Lowest level of a hexomino with hard, attractive and free walls

A · · · ·
B C D E F

In the union of these 6 unit squares, a particle has the energy ∫|∇ψ|² + ∮αψ², so that ∂ψ/∂n + αψ = 0 on the boundary. Here α = 0 (free, or Neumann) along the left of AB; α = −1 along the bottom of BCDEF and the right of A; and α = ∞ (hard, ψ = 0) on every other wall. Bound the lowest eigenvalue λ, in the continuum, and decide its sign. Then bound the probabilities of some well-occupied squares.

Bounds, including those on probabilities, are rounded outwards (lower ones down, upper ones up). Gaps and the probabilities' ranges come from the printed numbers.

Along a straight run of squares, the energy per unit probability is at least the lowest level of an interval with the same length and end coefficients.

direction | runs | length | α at the ends | level ≥
along x | A | 1 | −1, 0 | −1.440
along x | BCDEF | 5 | 0, ∞ | 0.098
along y | AB | 2 | −1, ∞ | −0.917
along y | C, D, E, F | 1 | −1, ∞ | 0

No square's two runs are cheaper than A's, so slicing gives λ ≥ −2.357.

From above, try a piecewise bilinear ψ with these corner values:

 0  0  ·  ·  ·  ·
 4  0  0  0  0  0
12 11  7  4  2  0

Summed over A to F, ∫|∇ψ|² = (64 + 588 + 526 + 204 + 64 + 16)/6 = 731/3 and ∫ψ² = (64 + 1932 + 988 + 372 + 112 + 16)/36 = 871/9. The integral of ψ² is 769/3 where α = −1. So λ ≤ −114/871 ≤ −0.1308.

Hersch's method gives each shared edge its own number p, and adds p∫ψ² over that edge to the energy on one side and −p∫ψ² on the other, which changes nothing in total. Each square then separates into intervals with these Robin coefficients at their ends (α at walls), and λ is at least the lowest square's level. The table gives each interval's two coefficients and its ground state, with rounded constants and coordinates measured within the square, and adds up the exact levels, each rounded down.

square | x ends: ground state | y ends: ground state | level ≥
A | (0, −1): cosh(1.20x) | (−0.6, ∞): sin(1.05(1−y)) | −1.440 + 1.108 = −0.332
B | (0, 0.7): cos(0.751x) | (−1, 0.6): cosh(1.07(1−y) + 0.64) | 0.563 − 1.142 = −0.579
C | (−0.7, 0.7): exp(−0.7x) | (−1, ∞): (1−y) | −0.490
D | (−0.7, 0.8): sinh(0.668(1−x) + 1.2) | (−1, ∞): (1−y) | −0.446
E | (−0.8, 1.1): sinh(0.727(1−x) + 0.79) | (−1, ∞): (1−y) | −0.529
F | (−1.1, ∞): sinh(0.553(1−x)) | (−1, ∞): (1−y) | −0.307

Hence λ ≥ −0.579, set by B. Subdividing tightens this. Each row below uses the optimal p on its grid for the lower bound, and Rayleigh–Ritz with piecewise biquadratic functions for the upper one. The best trial state's kinetic energy is 2.18. Graded parts grow as 1:3:5:… from both ends.

parts per side | numbers p | functions | lower | upper | gap/kinetic energy | time
1 | 5 | 25 | −0.529 | −0.264 | 12% | 8 ms
2 equal | 34 | 99 | −0.471 | −0.297 | 8.0% | 10 ms
4 graded | 164 | 391 | −0.407 | −0.329 | 3.6% | 30 ms
8 graded | 712 | 1551 | −0.376 | −0.342 | 1.6% | 0.2 s
16 graded | 2960 | 6175 | −0.361 | −0.347 | 0.64% | 0.3 s

The attraction pulls λ below zero, which the bilinear trial state is the first to prove.

Add a potential ±v where the ground state has probability P. As a trial state it gives λ(±v) ≤ λ ± vP, so with λ ≤ −0.347, Hersch's lower bounds on λ(+v) and λ(−v) confine P.

place | v | λ(+v) ≥ | λ(−v) ≥ | proved range of P | best trial state
B | 0.5 | −0.077 | −0.703 | 54.0% to 71.2% | 63.1%
C | 1 | −0.170 | −0.637 | 17.7% to 29.0% | 23.2%
D | 1 | −0.320 | −0.469 | 2.7% to 12.2% | 6.6%
A | 1 | −0.318 | −0.433 | 2.9% to 8.6% | 5.2%